Building the Kantorovich potential of five electrons on 9 sites of a square lattice

A finite lattice model has five electrons, at most one per site. The sites are A (2,0), B (0,1), C (1,1), D (0,2), E (1,2), F (2,2), G (3,2), H (1,3), J (2,3):

      A
  B C
  D E F G
    H J

The Coulomb pair energy 60/r is rounded to w = 60, 42, 30, 27, 21, 20, 19 at squared distances r² = 1, 2, 4, 5, 8, 9, 10. The mean occupations are ρ = A 0.4, B 0.7, C 0.7, D 0.8, E 0.4, F 0.3, G 0.8, H 0.2, J 0.7. A plan is a mixture of configurations (lists of occupied sites) with these means, and V is the least mean repulsion of any plan. No quantum state with these occupations has less.

The pair energies are
   B  C  D  E  F  G  H  J
A 27 42 21 27 30 27 19 20
B    60 60 42 27 19 27 21
C       42 60 42 27 30 27
D          60 30 20 42 27
E             60 30 60 42
F                60 42 60
G                   27 42
H                      60

Given any potential u on the sites, call a configuration's repulsion minus its sum of u its net energy. If c is the lowest of the 126 net energies, averaging gives V ≥ c + Σ u_i ρ_i. Start from the Fermi–Amaldi potential, 4/5 of Σ_{j≠i} w_ij ρ_j, rounded: u = A 99, B 129, C 140, D 125, E 171, F 165, G 99, H 145, J 115. The lowest is ABEFH, with c = 361 − 99 − 129 − 171 − 165 − 145 = −348, so V ≥ −348 + 634.5 = 286.5.

If every lowest configuration has at most k electrons in a set S, but ρ(S) > k, raising u on S by δ gains δ(ρ(S) − k), until a fuller configuration ties. Each step scans many sets for an S with a large gain. It lists the configurations that are lowest, then one that ties with them soonest and its present net energy.
1. S = BCDEFGJ has ρ = 4.4 but gets 3 from ABEFH. ABEFJ has 4 there, at 356 − 99 − 129 − 171 − 165 − 115 = −323, so δ = 25. Now u = (99, 154, 165, 150, 196, 190, 124, 145, 140), c = −423, V ≥ 321.5.
2. S = CDJ has ρ = 2.2 but gets at most 1 from ABEFH, ABEFJ. ACDFJ has 3 there, at 341 − 99 − 165 − 150 − 190 − 140 = −403, so δ = 20/2 = 10. Now u = (99, 154, 175, 160, 196, 190, 124, 145, 150), c = −433, V ≥ 333.5.
3. S = ABCDG has ρ = 3.4 but gets at most 3 from ABEFJ, ACDFJ, BCDFJ. BCDGJ has 4 there, at 345 − 154 − 175 − 160 − 124 − 150 = −418, so δ = 15. Now u = (114, 169, 190, 175, 196, 190, 139, 145, 150), c = −478, V ≥ 339.5.
4. S = ABEH has ρ = 1.7 but gets 1 from ACDFJ, BCDFJ, BCDGJ. ABDFJ has 2 there, at 323 − 114 − 169 − 175 − 190 − 150 = −475, so δ = 3. Now u = (117, 172, 190, 175, 199, 190, 139, 148, 150), c = −481, V ≥ 341.6.
5. S = DE has ρ = 1.2 but gets 1 from ABDFJ, ACDFJ, BCDFJ, BCDGJ. CDEGJ has 2 there, at 377 − 190 − 175 − 199 − 139 − 150 = −476, so δ = 5. Now u = (117, 172, 190, 180, 204, 190, 139, 148, 150), c = −486, V ≥ 342.6.
6. S = ABCEFGH has ρ = 3.5 but gets 3 from ABDFJ, ACDFJ, BCDFJ, BCDGJ, CDEGJ. ABEGJ has 4 there, at 297 − 117 − 172 − 204 − 139 − 150 = −485, so δ = 1. Now u = (118, 173, 191, 180, 205, 191, 140, 149, 150), c = −489, V ≥ 343.1.
7. S = BDEH has ρ = 2.1 but gets at most 2 from ABDFJ, ABEGJ, ACDFH, ACDFJ, BCDFJ, BCDGJ, BCEGJ, CDEGJ, CDFGH. ABDFH has 3 there, at 325 − 118 − 173 − 180 − 191 − 149 = −486, so δ = 3. Now u = (118, 176, 191, 183, 208, 191, 140, 152, 150), c = −495, V ≥ 343.4.
8. S = ABCDEFG has ρ = 4.1 but gets 4 from ABDFH, ABDFJ, ABEGJ, ACDFH, BCDFJ, BCDGJ, BCEGJ, CDEGJ, CDFGH. BCDFG has 5 there, at 387 − 176 − 191 − 183 − 191 − 140 = −494, so δ = 1. Now u = (119, 177, 192, 184, 209, 192, 141, 152, 150), c = −499, V ≥ 343.5.

The lowest configurations can now be mixed into ρ, and such a plan attains the bound:
probability | configuration | repulsion | sum of u
0.3 | BCDGJ | 60 + 60 + 19 + 21 + 42 + 27 + 27 + 20 + 27 + 42 = 345 | 844
0.2 | ABEGJ | 27 + 27 + 27 + 20 + 42 + 19 + 21 + 30 + 42 + 42 = 297 | 796
0.2 | CDEGJ | 42 + 60 + 27 + 27 + 60 + 20 + 27 + 30 + 42 + 42 = 377 | 876
0.1 | ABDFH | 27 + 21 + 30 + 19 + 60 + 27 + 27 + 30 + 42 + 42 = 325 | 824
0.1 | ACDFH | 42 + 21 + 30 + 19 + 42 + 42 + 30 + 30 + 42 + 42 = 340 | 839
0.1 | BCDFG | 60 + 60 + 27 + 19 + 42 + 42 + 27 + 30 + 20 + 60 = 387 | 886
Hence V = 0.3·345 + 0.2·297 + 0.2·377 + 0.1·325 + 0.1·340 + 0.1·387 = 343.5, which is 53.21 below the mean field, Σ_{i<j} w_ij ρ_i ρ_j = 396.71. Relative to that 53.21, the gap was 107% initially, 19% after step 2, 3.6% after step 4, 0.75% after step 6 and 0.19% after step 7.

A state with this density exceeds V by its mean net energy above c. The next configurations are BDEGJ (1 above), ABDEF (2 above), ABDEG (2 above), ACDFJ (3 above), BCDFH (4 above) and BDEFG (4 above). So any state with this density, quantum or classical, whose repulsion is at most 343.6 has at least 90% of its probability on the ten lowest ones.